A conformal image of the disc, of degree 5 and with twofold symmetry

The region is the image of |z| < 1 under f = z + z³/4 + z⁵/10. Bound the lowest eigenvalue λ of the continuum −∇² with a hard wall.

Bounds are rounded outwards (lower ones down, upper ones up). Gaps and percentages come from the printed bounds.

Here f′ = 1 + 3z²/4 + z⁴/2. As (1 − z²)f′ = 1 − z²/4 − z⁴/4 − z⁶/2 has a positive real part, f is close-to-convex and so one-to-one (Kaplan). Pulled back to the disc, with z = r exp(iθ), the problem is −∇²ψ = λ|f′|²ψ. The area is π(1 + 3/16 + 1/20) ≤ 1.23750π, so with j = 2.4048255…, Faber–Krahn gives λ ≥ j²/1.23750 ≥ 4.673. The trial state 1 − r² gives λ ≤ 1/(1/6 + 3/320 + 1/840) ≤ 5.643. The torsion function solves −∇²w₁ = |f′|² term by term:

source | term of w₁ | ∫source×w₁/π
1 | (1 − r²)/4 | 533/3840
9r⁴/16 | (1 − r⁶)/64 | 69/5120
r⁸/4 | (1 − r¹⁰)/400 | 0.00244
3r²/2 × cos 2θ | (r² − r⁴)/8 × cos 2θ | 3/320
3r⁶/4 × cos 2θ | (r² − r⁸)/80 × cos 2θ | 0.00191
r⁴ × cos 4θ | (r⁴ − r⁶)/20 × cos 4θ | 1/1200

The last column adds up to m₁ ≤ 0.16684. The disc with the same torsional rigidity πm₁ has a lower level (Kohler-Jobin), so λ ≥ j²/√(8m₁) ≥ 5.0057. Iterate −∇²wₙ₊₁ = |f′|²wₙ exactly, with mₙ = ∫|f′|²wₙ/π and m₀ = area/π. Then wₙ has the energy m₂ₙ₋₁/m₂ₙ, an upper bound, and the variance m₂ₙ₋₂/m₂ₙ − (m₂ₙ₋₁/m₂ₙ)². From below, Payne–Rayner's (∫ψ)² ≥ (4π/λ)∫ψ² gives λ²ⁿ⁺¹ ≥ 4/m₂ₙ, and Temple can use λ₂ ≥ 9.34, twice Faber–Krahn's bound (Krahn–Szegő).

n | m₂ₙ₋₁ | m₂ₙ | variance | Payne–Rayner | Temple | upper | Temple's gap/upper | time so far
1 | 0.166840 | 0.0299655 | 10.3 | 5.1106 | 2.837 | 5.568 | 49% | 2 ms
2 | 0.00556670 | 0.00104112 | 0.193 | 5.2108 | 5.298 | 5.347 | 0.92% | 8 ms
3 | 0.000195040 | 3.65549×10⁻⁵ | 0.013 | 5.2465 | 5.3322 | 5.33554 | 0.063% | 20 ms

The best mixtures of the first two, three and four iterates put λ in [5.311, 5.339], [5.33418, 5.33456] and [5.334529, 5.334531]. Against the last upper bound, Faber–Krahn is 12% too low, and Kohler-Jobin 6.2%.